Building the Kantorovich potential of three electrons on 13 sites of a honeycomb lattice

A finite lattice model has three electrons, at most one per site. Along two unit vectors at 60°, the sites are A (2,0), B (2,1), C (3,1), D (3,2), E (4,2), F (1,3), G (2,3), H (0,4), J (2,4), K (0,5), L (1,5), M (1,6), P (2,6):

  A
   B C
      D E
   F G
  H   J
   K L
      M P

The softened Coulomb pair energy 300/√(r² + 4) is rounded to w = 134, 113, 106, 90, 83, 75, 73, 67, 63, 60, 56, 51, 47 at squared distances r² = 1, 3, 4, 7, 9, 12, 13, 16, 19, 21, 25, 31, 36. The mean occupations are ρ = A 0.2, B 0.4, C 0.7, D 0.4, E 0.2, F 0.2, G 0.2, H 0.1, J 0.2, K 0.1, L 0.1, M 0.1, P 0.1. A plan is a mixture of configurations (lists of occupied sites) with these means, and V is the least mean repulsion of any plan. No quantum state with these occupations has less.

The pair energies are
    B   C   D   E   F   G   H   J   K   L   M   P
A 134 113  90  75  90  83  75  67  63  60  51  47
B     134 113  90 113 106  90  83  75  73  60  56
C         134 113 106 113  83  90  73  75  63  60
D             134 113 134  90 113  83  90  75  73
E                  90 113  75 106  73  83  73  75
F                     134 134 113 113 106  83  73
G                         113 134 106 113  90  83
H                             106 134 113  90  75
J                                 113 134 113 106
K                                     134 113  90
L                                         134 113
M                                             134

Given any potential u on the sites, call a configuration's repulsion minus its sum of u its net energy. If c is the lowest of the 286 net energies, averaging gives V ≥ c + Σ u_i ρ_i. Start from the Fermi–Amaldi potential, 2/3 of Σ_{j≠i} w_ij ρ_j, rounded: u = A 174, B 186, C 166, D 198, E 189, F 201, G 212, H 181, J 188, K 170, L 178, M 151, P 141. The lowest is AEL, with c = 218 − 174 − 189 − 178 = −323, so V ≥ −323 + 544.7 = 221.7.

If every lowest configuration has at most k electrons in a set S, but ρ(S) > k, raising u on S by δ gains δ(ρ(S) − k), until a fuller configuration ties. Each step scans many sets for an S with a large gain. It lists the configurations that are lowest, then one that ties with them soonest and its present net energy.
1. S = BCDFJ has ρ = 1.9 but gets none from AEL. ADL has 1 there, at 240 − 174 − 198 − 178 = −310, so δ = 13. Now u = (174, 199, 179, 211, 189, 214, 212, 181, 201, 170, 178, 151, 141), c = −323, V ≥ 246.4.
2. S = C has ρ = 0.7 but gets none from ADL, AEL. CFP has 1 there, at 239 − 179 − 214 − 141 = −295, so δ = 28. Now u = (174, 199, 207, 211, 189, 214, 212, 181, 201, 170, 178, 151, 141), c = −323, V ≥ 266.
3. S = CDEG has ρ = 1.5 but gets 1 from ADL, AEL, CFP. CEK has 2 there, at 259 − 207 − 189 − 170 = −307, so δ = 16. Now u = (174, 199, 223, 227, 205, 214, 228, 181, 201, 170, 178, 151, 141), c = −339, V ≥ 274.
4. S = BCDJ has ρ = 1.7 but gets at most 1 from ADL, AEL, CEK, CFP. ADJ has 2 there, at 270 − 174 − 227 − 201 = −332, so δ = 7. Now u = (174, 206, 230, 234, 205, 214, 228, 181, 208, 170, 178, 151, 141), c = −346, V ≥ 278.9.
5. S = BG has ρ = 0.6 but gets none from ADJ, ADL, CEK, CFP. BDM has 1 there, at 248 − 206 − 234 − 151 = −343, so δ = 3. Now u = (174, 209, 230, 234, 205, 214, 231, 181, 208, 170, 178, 151, 141), c = −346, V ≥ 280.7.
6. S = ABCDEFG has ρ = 2.3 but gets 2 from ADJ, ADL, BDM, BEK, BEL, CEK, CFP, CGM, CGP. CEF has 3 there, at 309 − 230 − 205 − 214 = −340, so δ = 6. Now u = (180, 215, 236, 240, 211, 220, 237, 181, 208, 170, 178, 151, 141), c = −358, V ≥ 282.5.
7. S = ABCDFGH has ρ = 2.2 but gets at most 2 from ADJ, ADL, BDM, BEK, BEL, CEF, CEK, CFP, CGM, CGP. ADG has 3 there, at 307 − 180 − 240 − 237 = −350, so δ = 8. Now u = (188, 223, 244, 248, 211, 228, 245, 189, 208, 170, 178, 151, 141), c = −374, V ≥ 284.1.
8. S = ABC has ρ = 1.3 but gets 1 from ADG, ADJ, ADL, BDM, CDH, CEF, CFP, CGM, CGP. ACJ has 2 there, at 270 − 188 − 244 − 208 = −370, so δ = 4. Now u = (192, 227, 248, 248, 211, 228, 245, 189, 208, 170, 178, 151, 141), c = −378, V ≥ 285.3.
9. S = BCK has ρ = 1.2 but gets at most 1 from ACJ, ADG, ADJ, ADL, BDM, CDH, CEF, CFP, CGM, CGP. BCJ has 2 there, at 307 − 227 − 248 − 208 = −376, so δ = 2. Now u = (192, 229, 250, 248, 211, 228, 245, 189, 208, 172, 178, 151, 141), c = −380, V ≥ 285.7.
10. S = ABFGHK has ρ = 1.2 but gets 1 from ACJ, BCJ, BDM, CDH, CDK, CEF, CFP, CGM, CGP. ACG has 2 there, at 309 − 192 − 250 − 245 = −378, so δ = 2. Now u = (194, 231, 250, 248, 211, 230, 247, 191, 208, 174, 178, 151, 141), c = −382, V ≥ 286.1.
11. S = L has ρ = 0.1 but gets none from ACG, ACJ, ADG, BCJ, BDK, BDM, CDH, CDK, CEF, CFP, CGM, CGP. BDL has 1 there, at 276 − 231 − 248 − 178 = −381, so δ = 1. Now u = (194, 231, 250, 248, 211, 230, 247, 191, 208, 174, 179, 151, 141), c = −382, V ≥ 286.2.

The lowest configurations can now be mixed into ρ, and such a plan attains the bound:
probability | configuration | repulsion | sum of u
0.2 | CEF | 113 + 106 + 90 = 309 | 691
0.1 | ACG | 113 + 83 + 113 = 309 | 691
0.1 | ACJ | 113 + 67 + 90 = 270 | 652
0.1 | BCJ | 134 + 83 + 90 = 307 | 689
0.1 | BDK | 113 + 75 + 83 = 271 | 653
0.1 | BDL | 113 + 73 + 90 = 276 | 658
0.1 | BDM | 113 + 60 + 75 = 248 | 630
0.1 | CDH | 134 + 83 + 90 = 307 | 689
0.1 | CGP | 113 + 60 + 83 = 256 | 638
Hence V = 0.2·309 + 0.1·309 + 0.1·270 + 0.1·307 + 0.1·271 + 0.1·276 + 0.1·248 + 0.1·307 + 0.1·256 = 286.2, which is 122.72 below the mean field, Σ_{i<j} w_ij ρ_i ρ_j = 408.92. Relative to that 122.72, the gap was 53% initially, 9.9% after step 3, 3.0% after step 6, 0.41% after step 9 and 0.081% after step 10.